Choosing moments to bound the energy of a C₁₂H₁₀ non-Kekulé diradical with one square and one hexagon in the Pariser–Parr–Pople model

The molecule is C₁₂H₁₀, with the SMILES [CH2]C1=CC2=C1C(=C)C(=C)C=C2[CH2]. Its 12 carbons, numbered in that order, have one π orbital each, and the 13 bonds are 1–2–…–7, 8–9, 10–11–12, 2–5, 4–11, 6–8 and 8–10. The Hamiltonian is H = −t Σ hᵢⱼ + U Σ nᵢ↑nᵢ↓ + Σ Vᵢⱼ(nᵢ − 1)(nⱼ − 1), where hᵢⱼ = Σσ (c†ᵢσ cⱼσ + h.c.) hops along a bond. Here t = 2.4 eV and U = 11.26 eV. The geometry is idealized as flat, with bonds of 1.4 Å, regular rings and radial bonds from the rings. The last sum has each pair of atoms once. At r Å apart, Vᵢⱼ is Ohno's form U/√(1 + (Ur/14.4)²) rounded to 0.01 eV, which at the shortest distances gives 7.59 eV at 1.40 Å, 6.11 eV at 1.98 Å and 5.25 eV at 2.425 Å.

E₀ is the lowest energy of this finite lattice model with 12 π electrons. Which of 11 families of constraints raise a lower bound on it most?

Bounds are rounded outwards (lower ones down, upper ones up), and in the table of candidates, shares between 1.5% and 2% are rounded down. Unless stated otherwise, gaps and percentages come from the printed numbers.

The Hückel levels are ±6.0308, ±4.3303, ±3.7376, ±2.1069, ±1.1616 and 0 (twice) eV, so 12 free electrons leave an open shell, with two in the two orbitals at 0 eV, at a total of −34.73 eV. With the interaction, the best determinant found, which breaks spin symmetry with |n↑ − n↓| up to 0.67, gives E₀ ≤ −23.494 eV, and a Lanczos vector of spin 0 over 853,776 determinants gives E₀ ≤ −24.878 eV. Their difference, 1.384 eV, serves as the correlation energy.

A ground state makes the matrix ⟨A†B⟩ positive semidefinite for A, B in any list of operators, and has ⟨A†(Σnᵢ − 12)⟩ = 0, so the least ⟨H⟩ under these conditions is a lower bound. The first list has 1, cᵢσ, nᵢ, nᵢ↑nᵢ↓, cᵢ↑cᵢ↓, the spins Sᵢ and their adjoints. Averaging over spin rotations and particle–hole conjugation leaves 312 unknown moments, and the bound is −34.735 eV, which up to rounding is no better than dropping the interaction. No state has the optimal moments found. They make atom 2 empty, single and double with probabilities p₀ = 0.000, p₁ = 1.000 and p₂ = 0.000, for which Cauchy–Schwarz limits √(⟨h₁₂⟩² + ⟨h₂₃⟩² + ⟨h₂₅⟩²) to √(8p₁)(√p₀ + √p₂) = 0.00, yet they have √(1.695² + 0.797² + 0.667²) = 1.99.

At atom 2 the equations of motion are
  [c₂↑, H] = −2.4c₁↑ − 2.4c₃↑ − 2.4c₅↑ + 11.26n₂↓c₂↑ + φc₂↑,
  [n₂↓c₂↑, H] = 11.26n₂↓c₂↑ + φn₂↓c₂↑ − 2.4(n₂↓c₁↑ − S⁻₂c₁↓ + c†₁↓c₂↑c₂↓) − 2.4(n₂↓c₃↑ − S⁻₂c₃↓ + c†₃↓c₂↑c₂↓) − 2.4(n₂↓c₅↑ − S⁻₂c₅↓ + c†₅↓c₂↑c₂↓),
where φ = 7.59(n₁ − 1) + 7.59(n₃ − 1) + 7.59(n₅ − 1) + 6.11(n₄ − 1) + … is the potential of the other atoms.
They suggest some of these 11 candidates, each taken together with adjoints, spin-rotated images and i ↔ j:
- Hubbard operators: nᵢ↓cᵢ↑ on the 12 atoms
- spin-flip hops: c†ᵢ↑cⱼ↓ on the 13 bonds
- triplet pairs: cᵢ↑cⱼ↑ on the 13 bonds
- spin-dressed electrons: Sᶻᵢcⱼ↑ + S⁻ᵢcⱼ↓ on the 13 bonds
- pair-dressed holes: c†ⱼ↓cᵢ↑cᵢ↓ on the 13 bonds
- spin-3/2 operators: S⁺ᵢcⱼ↓ on the 13 bonds
- spin twists: Sᵢ×Sⱼ on the 13 bonds
- distant charge dressings: nᵢcₖ↑ on the 18 pairs i, k two bonds apart
- distant pairs: cᵢσ cₖσ′ on the 18 pairs i, k two bonds apart
- two-site density matrices: ρ ⪰ 0 on the 13 bonds
- three-site density matrices: ρ ⪰ 0 on the 20 connected triples

Each round tries every candidate left. The table gives the share of the remaining gap that it closes, and the best is kept. A row ends when its family is kept, and too large means over 3500 moments. Nothing tried in round 6 reaches 2%, so we stop there. Figures for sets whose bounds aren't printed use unrounded values.

candidate | round 1 | round 2 | round 3 | round 4 | round 5 | round 6
Hubbard operators | 49%
spin-flip hops | 3% | 0% | 0% | 0.1% | 0% | 0%
triplet pairs | 0% | 0% | 0% | 0% | 0% | 0%
spin-dressed electrons | 0% | 15% | 15%
pair-dressed holes | 27% | 2% | 3% | 3% | 6%
spin-3/2 operators | 0% | 0% | 0% | 1% | 0% | 0%
spin twists | 0% | 0% | 0% | <0.1% | 0% | 0%
distant charge dressings | 0% | 31%
distant pairs | 0% | 0% | 0% | 1% | 0% | too large
two-site density matrices | 22% | 7% | 0.1% | 1.7% | 0% | 0%
three-site density matrices | 44% | 26% | 3% | 11%

round | added | moments | largest block | seconds for the kept set | E₀ ≥ | gap/correlation energy
1 | Hubbard operators | 408 | 24 | 0.2 | −29.950 | 366%
2 | distant charge dressings | 1050 | 60 | 1 | −28.357 | 251%
3 | spin-dressed electrons | 1829 | 86 | 3.9 | −27.846 | 214%
4 | three-site density matrices | 2329 | 86 | 11 | −27.529 | 192%
5 | pair-dressed holes | 3155 | 112 | 21 | −27.379 | 181%

The distant charge dressings work together with the Hubbard operators: they raise the bound by under 0.001 eV in round 1, but by 1.593 eV in round 2. Once the Hubbard operators are in, the gain from pair-dressed holes falls from 2.613 eV to 0.104 eV. Leaving one family out of the final set multiplies its gap by 1.20 (Hubbard operators), 1.09 (distant charge dressings), 1.29 (spin-dressed electrons), 1.16 (three-site density matrices) and 1.06 (pair-dressed holes).

Here are some uncertified moments of the optima found, beside the trial state's. Spin correlations are left out where the energy needn't fix them yet.

moment | round 1 | round 2 | round 5 | trial state
⟨n₁↑n₁↓⟩ | 0.122 | 0.137 | 0.153 | 0.149
⟨n₂↑n₂↓⟩ | 0.225 | 0.186 | 0.204 | 0.190
⟨n₃↑n₃↓⟩ | 0.124 | 0.116 | 0.152 | 0.139
⟨n₄↑n₄↓⟩ | 0.204 | 0.186 | 0.204 | 0.191
⟨n₅↑n₅↓⟩ | 0.186 | 0.182 | 0.191 | 0.166
⟨h₁₂⟩ | 1.499 | 1.538 | 1.568 | 1.620
⟨h₂₃⟩ | 0.906 | 0.828 | 0.791 | 0.701
⟨h₂₅⟩ | 0.703 | 0.704 | 0.670 | 0.596
⟨h₃₄⟩ | 1.081 | 1.075 | 1.133 | 1.178
⟨h₄₅⟩ | 0.931 | 0.963 | 0.965 | 0.932
⟨S₁·S₂⟩ | – | – | −0.356 | −0.398
⟨S₂·S₃⟩ | – | – | −0.093 | −0.093
⟨S₂·S₅⟩ | – | – | −0.067 | −0.066
⟨S₃·S₄⟩ | – | – | −0.187 | −0.243

The mean occupations per one-electron orbital, each rounded on its own, are:

level | round 1 | round 2 | round 5 | trial state
−6.0308 | 1.998 | 1.988 | 1.985 | 1.977
−4.3303 | 1.997 | 1.981 | 1.977 | 1.956
−3.7376 | 1.994 | 1.977 | 1.972 | 1.944
−2.1069 | 1.942 | 1.926 | 1.931 | 1.883
−1.1616 | 1.745 | 1.796 | 1.847 | 1.780
0.0000 | 1.000 | 1.000 | 1.000 | 1.000
1.1616 | 0.255 | 0.204 | 0.153 | 0.220
2.1069 | 0.058 | 0.074 | 0.069 | 0.117
3.7376 | 0.006 | 0.023 | 0.028 | 0.056
4.3303 | 0.003 | 0.019 | 0.023 | 0.044
6.0308 | 0.002 | 0.012 | 0.015 | 0.023

With the multipliers checked in interval arithmetic, the families kept give −27.379 ≤ E₀ ≤ −24.878 eV. For the plain Hubbard model on the same graph, in units of t, here is the bracket with the first list and Hubbard operators, and the share of it that one more family closes.

model | Hubbard, U = 1t | Hubbard, U = 2t | Hubbard, U = 4t
E₀ ≤ | −11.898 | −9.810 | −6.860
E₀ ≥ | −12.264 | −10.553 | −8.120
spin-flip hops | 0% | 0% | 0%
triplet pairs | 0% | 0% | 0%
spin-dressed electrons | 57% | 59% | 57%
pair-dressed holes | 8% | 7% | 6%
spin-3/2 operators | 0% | 0% | 0%
spin twists | 0% | 0% | 0%
distant charge dressings | 15% | 9% | 4%
distant pairs | 0% | 0% | 0%
two-site density matrices | 0% | 0% | 0%
three-site density matrices | 14% | 14% | 17%